A lower bound worked in full for thioformamide (H₂NCHS) with C–H3 at 1.9 Å, (4e, 4o)

The model geometry is planar Cs, with these bond lengths in Å: C–N 1.34; C–S 1.64; N–H1 1.01; N–H2 1.01; C–H3 1.10. Angles: S–C–N 126°, H1–N–C 122°, H2–N–C 119°, H3–C–N 112°. Dihedral: H1–N–C–S 180°. From there C–H3 is set to 1.9 Å, the pieces moving rigidly. H is the Coulomb Hamiltonian of 4 electrons in the 4 natural orbitals of a ¹A′ CASSCF/cc-pVDZ solution, with 14 inner orbitals (12 a′, 2 a″) kept full.

Orbitals (Cs labels; main atomic weights):
1 (a″): π(C–S); S 3p 71%, C 2p 28%
2 (a′): σ(C–H3); H3 1s 50%, C 2p 36%
3 (a′): σ*(C–H3); H3 1s 49%, C 2p 32%
4 (a″): π*(C–N, C–S); C 2p 57%, S 3p 27%

With E_pq = Σ_σ a†_pσ a_qσ, and leaving out the constant energy of the nuclei and inner orbitals, H = Σ h_pq E_pq + ½ Σ (pq|rs)(E_pq E_rs − δ_qr E_ps). The integrals below, rounded to whole millihartrees (mEh), define this finite model, whose lower bounds say nothing about the continuum. Those not related to them by permutation symmetry are zero.
h₁₁ = −1318, h₂₂ = −1433, h₃₃ = −1211, h₄₄ = −1119, h₁₄ = −102, h₂₃ = −129
(11|11) = 415, (22|22) = 484, (33|33) = 510, (44|44) = 427, (11|22) = 259, (11|33) = 270, (11|44) = 384, (22|33) = 485, (22|44) = 313, (33|44) = 331
(12|12) = 6, (13|13) = 6, (14|14) = 104, (23|23) = 170, (24|24) = 14, (34|34) = 16
(11|14) = −22, (11|23) = 73, (12|13) = 5, (12|24) = 8, (12|34) = 8, (13|24) = 7, (13|34) = 8, (14|22) = 72, (14|23) = 35, (14|33) = 78, (14|44) = 44, (22|23) = −11, (23|33) = −7, (23|44) = 104, (24|34) = 15

Enclose its lowest singlet energy E by a trial state and a certificate short enough to check.

Energy bounds are rounded outwards (lower ones down, upper ones up), and floors on eigenvalues and the certificate's constant are rounded down. Gaps come from the printed energies.

The determinant Φ with occupations |2200⟩ has E₀ = 2h₁₁ + 2h₂₂ + (11|11) + (22|22) + 4(11|22) − 2(12|12) = −3579. These orthogonal functions have its spin:
E₃₂²Φ/2, with coupling to Φ (23|23) = 170, lies −2h₂₂ + 2h₃₃ − (22|22) + (33|33) − 4(11|22) + 4(11|33) + 2(12|12) − 2(13|13) = 514 above it
E₄₁²Φ/2, with coupling to Φ (14|14) = 104, lies −2h₁₁ + 2h₄₄ − (11|11) + (44|44) − 4(11|22) + 4(22|44) + 2(12|12) − 2(24|24) = 610 above it
E₃₁²E₄₂²Φ/4, with coupling to Φ 0
E₃₂E₄₁Φ, with squared norm 4 and coupling to Φ −2(13|24) + 4(14|23) = 126
On Φ and these, H − E₀ has the lower triangle [0; 170, 514; 104, 0, 610; 0, 104, 170, 1148; 126, 124, 124, 126, 3172]. The coefficients 1, −0.3, −0.16, 0.05, −0.02 give E ≤ −3579 − 78.1156/1.1197 ≤ −3648.76. Full CI, which is numerically exact, gives E ≤ −3649.950, so the correlation energy E₀ − E is 70.950 mEh.

On 4 electrons, H is a sum over pairs of K = (h + h′)/3 + v, where h and h′ act on the pair's two electrons and v is their repulsion. A singlet has on average 3 singlet and 3 triplet pairs. Each costs at least K's lowest eigenvalue for its spin (the D condition). The normalized pair 11 has 2×(−1318)/3 + 415 = −463.7, and 12 has (−1318 − 1433)/3 + 259 ± 6. Here are K's blocks, as rounded lower triangles, each with a floor on its eigenvalues that was proved by exact elimination.
Singlet 11, 14, 22, 23, 33, 44: [−463.7; −79.2, −324.3; 6.0, 11.3, −471.3; 7.1, 15.0, −76.4, −226.3; 6.0, 11.3, 170.0, −70.7, −297.3; 104.0, 14.1, 14.0, 21.2, 16.0, −319.0] ≥ −578.1
Singlet 12, 13, 24, 34: [−652.0; 35.0, −567.0; 46.0, 43.0, −523.7; 42.0, 52.0, 76.0, −429.7] ≥ −672.1
Triplet 12, 13, 24, 34: [−664.0; 25.0, −579.0; −30.0, −27.0, −551.7; −28.0, −36.0, 46.0, −461.7] ≥ −675.8
Triplet 14, 23: [−532.3; 1.0, −566.3] ≥ −566.4
So E ≥ −3×672.1 − 3×675.8 = −4043.7, a gap of 555% of the correlation energy.

Holes give the Q condition. The full shell has the Fock elements F₁₁ = −1318 + 415 + 2×259 − 6 + 2×270 − 6 + 2×384 − 104 = 807, F₂₂ = −1433 + 484 + 2×259 − 6 + 2×485 − 170 + 2×313 − 14 = 975, F₃₃ = −1211 + 510 + 2×270 − 6 + 2×485 − 170 + 2×331 − 16 = 1279, F₄₄ = −1119 + 427 + 2×384 − 104 + 2×313 − 14 + 2×331 − 16 = 1230, F₁₄ = 204 and F₂₃ = 187, and the energy tr(h + F) = −790. Its 4 holes have −F for h and the same repulsion, and form 3 singlet and 3 triplet pairs.
Singlet 11, 14, 22, 23, 33, 44: [−123.0; −127.3, −191.0; 6.0, 11.3, −166.0; 7.1, 15.0, −103.7, −96.3; 6.0, 11.3, 170.0, −98.1, −342.7; 104.0, −33.9, 14.0, 21.2, 16.0, −393.0] ≥ −452.1
Singlet 12, 13, 24, 34: [−329.0; 15.7, −419.3; 12.0, 43.0, −408.0; 42.0, 18.0, 56.7, −489.3] ≥ −524.1
Triplet 12, 13, 24, 34: [−341.0; 5.7, −431.3; 4.0, −27.0, −436.0; −28.0, −2.0, 26.7, −521.3] ≥ −533.5
Triplet 14, 23: [−399.0; 1.0, −436.3] ≥ −436.4
So E ≥ −790 − 3×524.1 − 3×533.5 = −3962.8, a gap of 441%.

Subtracting squares first does better. Let γ_pq = ⟨E_pq⟩ and Γ_pq,rs = Σ_στ ⟨a†_pσ a†_qτ a_sτ a_rσ⟩ = Γ_qp,sr = Γ_rs,pq in a real state, so that ⟨H⟩ = Σ h_pq γ_pq + ½ Σ (pr|qs) Γ_pq,rs. ‖B‖² is ⟨B†B⟩ summed over any spin components, P†_pq = a†_p↑a†_q↓ + a†_q↑a†_p↓ (one term if p = q), and σ_pq = a†_p σ a_q with Pauli's matrices.
s₁ = ‖P†₁₁ − 0.39P†₁₄ + 0.17P†₄₄‖² = 1.3331 − 1.1521γ₁₁ − 0.181γ₄₄ + 0.9126γ₁₄ + 0.5Γ₁₁,₁₁ + 0.1521Γ₁₄,₁₄ + 0.1521Γ₁₄,₄₁ + 0.01445Γ₄₄,₄₄ − 0.78Γ₁₁,₁₄ + 0.17Γ₁₁,₄₄ − 0.1326Γ₁₄,₄₄
s₂ = ‖P†₂₂ − 0.42P†₂₃ + 0.29P†₃₃‖² = 1.4369 − 1.1764γ₂₂ − 0.2605γ₃₃ + 1.0836γ₂₃ + 0.5Γ₂₂,₂₂ + 0.1764Γ₂₃,₂₃ + 0.1764Γ₂₃,₃₂ + 0.04205Γ₃₃,₃₃ − 0.84Γ₂₂,₂₃ + 0.29Γ₂₂,₃₃ − 0.2436Γ₂₃,₃₃
s₃ = ‖E₂₃ + 0.43E₁₄ + 0.34E₃₂ + 0.19E₄₁‖² = 0.0361γ₁₁ + 0.1156γ₂₂ + γ₃₃ + 0.1849γ₄₄ + 0.221Γ₁₄,₄₁ + 1.1156Γ₂₃,₃₂ + 0.1634Γ₁₁,₄₄ + 0.6724Γ₁₂,₄₃ + 0.9892Γ₁₃,₄₂ + 0.68Γ₂₂,₃₃
s₄ = ‖E₂₁ + 0.93E₃₄ + 0.79E₁₃ + 0.38E₁₂‖² = γ₁₁ + 0.1444γ₂₂ + 0.6241γ₃₃ + 0.8649γ₄₄ + 0.6004γ₂₃ + 1.1444Γ₁₂,₂₁ + 0.6241Γ₁₃,₃₁ + 0.8649Γ₃₄,₄₃ + 0.76Γ₁₁,₂₂ + 1.58Γ₁₁,₂₃ + 0.6004Γ₁₂,₃₁ + 1.86Γ₁₃,₂₄ + 0.7068Γ₁₄,₂₃ + 1.4694Γ₁₄,₃₃
s₅ = ‖E₂₄ + 0.73E₂₁‖² = 0.5329γ₁₁ + γ₄₄ + 1.46γ₁₄ + 0.5329Γ₁₂,₂₁ + Γ₂₄,₄₂ + 1.46Γ₁₂,₂₄
s₆ = ‖E₁₄ − 0.45E₂₃ + 0.13E₄₁ − 0.01E₃₂‖² = 0.0169γ₁₁ + 0.0001γ₂₂ + 0.2025γ₃₃ + γ₄₄ + 1.0169Γ₁₄,₄₁ + 0.2026Γ₂₃,₃₂ + 0.26Γ₁₁,₄₄ − 0.137Γ₁₂,₄₃ − 0.9026Γ₁₃,₄₂ + 0.009Γ₂₂,₃₃
s₇ = ‖σ₁₄ + 0.84σ₂₃ − 0.31σ₃₂ − 0.23σ₄₁‖² = 0.1587γ₁₁ + 0.2883γ₂₂ + 2.1168γ₃₃ + 3γ₄₄ − 2.1058Γ₁₄,₁₄ − 1.0529Γ₁₄,₄₁ − 1.6034Γ₂₃,₂₃ − 0.8017Γ₂₃,₃₂ + 1.38Γ₁₁,₄₄ + 2.0128Γ₁₂,₃₄ + 1.0064Γ₁₂,₄₃ − 3.6452Γ₁₃,₂₄ − 1.8226Γ₁₃,₄₂ + 1.5624Γ₂₂,₃₃
s₈ = ‖E₁₃ − 0.6E₃₄ − 0.38E₂₁ + 0.36E₁₂‖² = 0.1444γ₁₁ + 0.1296γ₂₂ + γ₃₃ + 0.36γ₄₄ + 0.72γ₂₃ + 0.274Γ₁₂,₂₁ + Γ₁₃,₃₁ + 0.36Γ₃₄,₄₃ − 0.2736Γ₁₁,₂₂ − 0.76Γ₁₁,₂₃ + 0.72Γ₁₂,₃₁ + 0.456Γ₁₃,₂₄ − 0.432Γ₁₄,₂₃ − 1.2Γ₁₄,₃₃

In ⟨H⟩ − 217s₁ − 154.1s₂ − 93.2s₃ − 6s₄ − 8.4s₅ − 35s₆ − 4s₇ − 7s₈, these coefficients change:
constant: −1.3331×217 − 1.4369×154.1 ≥ −510.71
γ₁₁: −1318 + 1.1521×217 − 0.0361×93.2 − 6 − 0.5329×8.4 − 0.0169×35 − 0.1587×4 − 0.1444×7 ≈ −1084.07
γ₂₂: −1433 + 1.1764×154.1 − 0.1156×93.2 − 0.1444×6 − 0.0001×35 − 0.2883×4 − 0.1296×7 ≈ −1265.42
γ₃₃: −1211 + 0.2605×154.1 − 93.2 − 0.6241×6 − 0.2025×35 − 2.1168×4 − 7 ≈ −1290.36
γ₄₄: −1119 + 0.181×217 − 0.1849×93.2 − 0.8649×6 − 8.4 − 35 − 3×4 − 0.36×7 ≈ −1160.07
γ₁₄: −204 − 0.9126×217 − 1.46×8.4 ≈ −414.3
γ₂₃: −258 − 1.0836×154.1 − 0.6004×6 − 0.72×7 ≈ −433.63
Γ₁₁,₁₁: 207.5 − 0.5×217 = 99
Γ₁₂,₂₁: 6 − 1.1444×6 − 0.5329×8.4 − 0.274×7 ≈ −7.26
Γ₁₃,₃₁: 6 − 0.6241×6 − 7 ≈ −4.74
Γ₁₄,₁₄: 384 − 0.1521×217 + 2.1058×4 ≈ 359.42
Γ₁₄,₄₁: 104 − 0.1521×217 − 0.221×93.2 − 1.0169×35 + 1.0529×4 ≈ 19.02
Γ₂₂,₂₂: 242 − 0.5×154.1 = 164.95
Γ₂₃,₂₃: 485 − 0.1764×154.1 + 1.6034×4 ≈ 464.23
Γ₂₃,₃₂: 170 − 0.1764×154.1 − 1.1156×93.2 − 0.2026×35 + 0.8017×4 ≈ 34.96
Γ₂₄,₄₂: 14 − 8.4 = 5.6
Γ₃₃,₃₃: 255 − 0.04205×154.1 ≈ 248.52
Γ₃₄,₄₃: 16 − 0.8649×6 − 0.36×7 ≈ 8.29
Γ₄₄,₄₄: 213.5 − 0.01445×217 ≈ 210.36
Γ₁₁,₁₄: −44 + 0.78×217 = 125.26
Γ₁₁,₂₂: 6 − 0.76×6 + 0.2736×7 ≈ 3.36
Γ₁₁,₂₃: 10 − 1.58×6 + 0.76×7 = 5.84
Γ₁₁,₄₄: 104 − 0.17×217 − 0.1634×93.2 − 0.26×35 − 1.38×4 ≈ 37.26
Γ₁₂,₂₄: 16 − 1.46×8.4 ≈ 3.74
Γ₁₂,₃₁: 10 − 0.6004×6 − 0.72×7 ≈ 1.36
Γ₁₂,₃₄: 14 − 2.0128×4 ≈ 5.95
Γ₁₂,₄₃: 70 − 0.6724×93.2 + 0.137×35 − 1.0064×4 ≈ 8.1
Γ₁₃,₂₄: 16 − 1.86×6 + 3.6452×4 − 0.456×7 ≈ 16.23
Γ₁₃,₄₂: 70 − 0.9892×93.2 + 0.9026×35 + 1.8226×4 ≈ 16.69
Γ₁₄,₂₃: 16 − 0.7068×6 + 0.432×7 ≈ 14.78
Γ₁₄,₃₃: 16 − 1.4694×6 + 1.2×7 ≈ 15.58
Γ₁₄,₄₄: 88 + 0.1326×217 ≈ 116.77
Γ₂₂,₂₃: −22 + 0.84×154.1 ≈ 107.44
Γ₂₂,₃₃: 170 − 0.29×154.1 − 0.68×93.2 − 0.009×35 − 1.5624×4 ≈ 55.37
Γ₂₃,₃₃: −14 + 0.2436×154.1 ≈ 23.54
Sharing each, unrounded, among its equal moments gives new integrals, and a new K.
Singlet 11, 14, 22, 23, 33, 44: [−524.71; −9.08, −369.61; 3.36, 11.31, −513.71; 4.13, 14.39, −26.23, −352.74; 6.00, 11.02, 55.37, −85.56, −363.20; 37.26, −15.08, 14.00, 21.21, 16.00, −352.65] ≥ −532.78
Singlet 12, 13, 24, 34: [−531.43; 1.41, −526.22; 4.82, 16.46, −489.90; 7.03, 16.95, 46.73, −477.52] ≥ −532.78
Triplet 12, 13, 24, 34: [−516.90; 0.05, −516.73; −1.08, −0.23, −501.10; −1.08, −0.95, 16.73, −494.10] ≥ −516.99
Triplet 14, 23: [−407.65; 0.39, −422.65] ≥ −422.67
So E ≥ −510.71 − 3×532.78 − 3×516.99 = −3660.02, a gap of 14%, and with the short trial state −3660.02 ≤ E ≤ −3648.76.

What each square buys, with the weights optimized afresh each time:
square | E ≥ with those up to it | E ≥ with all but it
s₁ | −3867 | −3884
s₂ | −3758.7 | −3796.3
s₃ | −3680.5 | −3742.2
s₄ | −3675.0 | −3672.2
s₅ | −3669.6 | −3668.8
s₆ | −3667.0 | −3663.4
s₇ | −3663.9 | −3665.7
s₈ | −3659.9 | −3663.9

A semidefinite program over all squares of aa, a†a† and a†a (DQG) certifies −3651.95 (a gap of 2.8%, in 0.03 s). Adding T1 and T2′, the sums of two squares of cubic operators whose three-electron terms cancel, gives −3650.031 (a gap of 0.11%, in 0.07 s).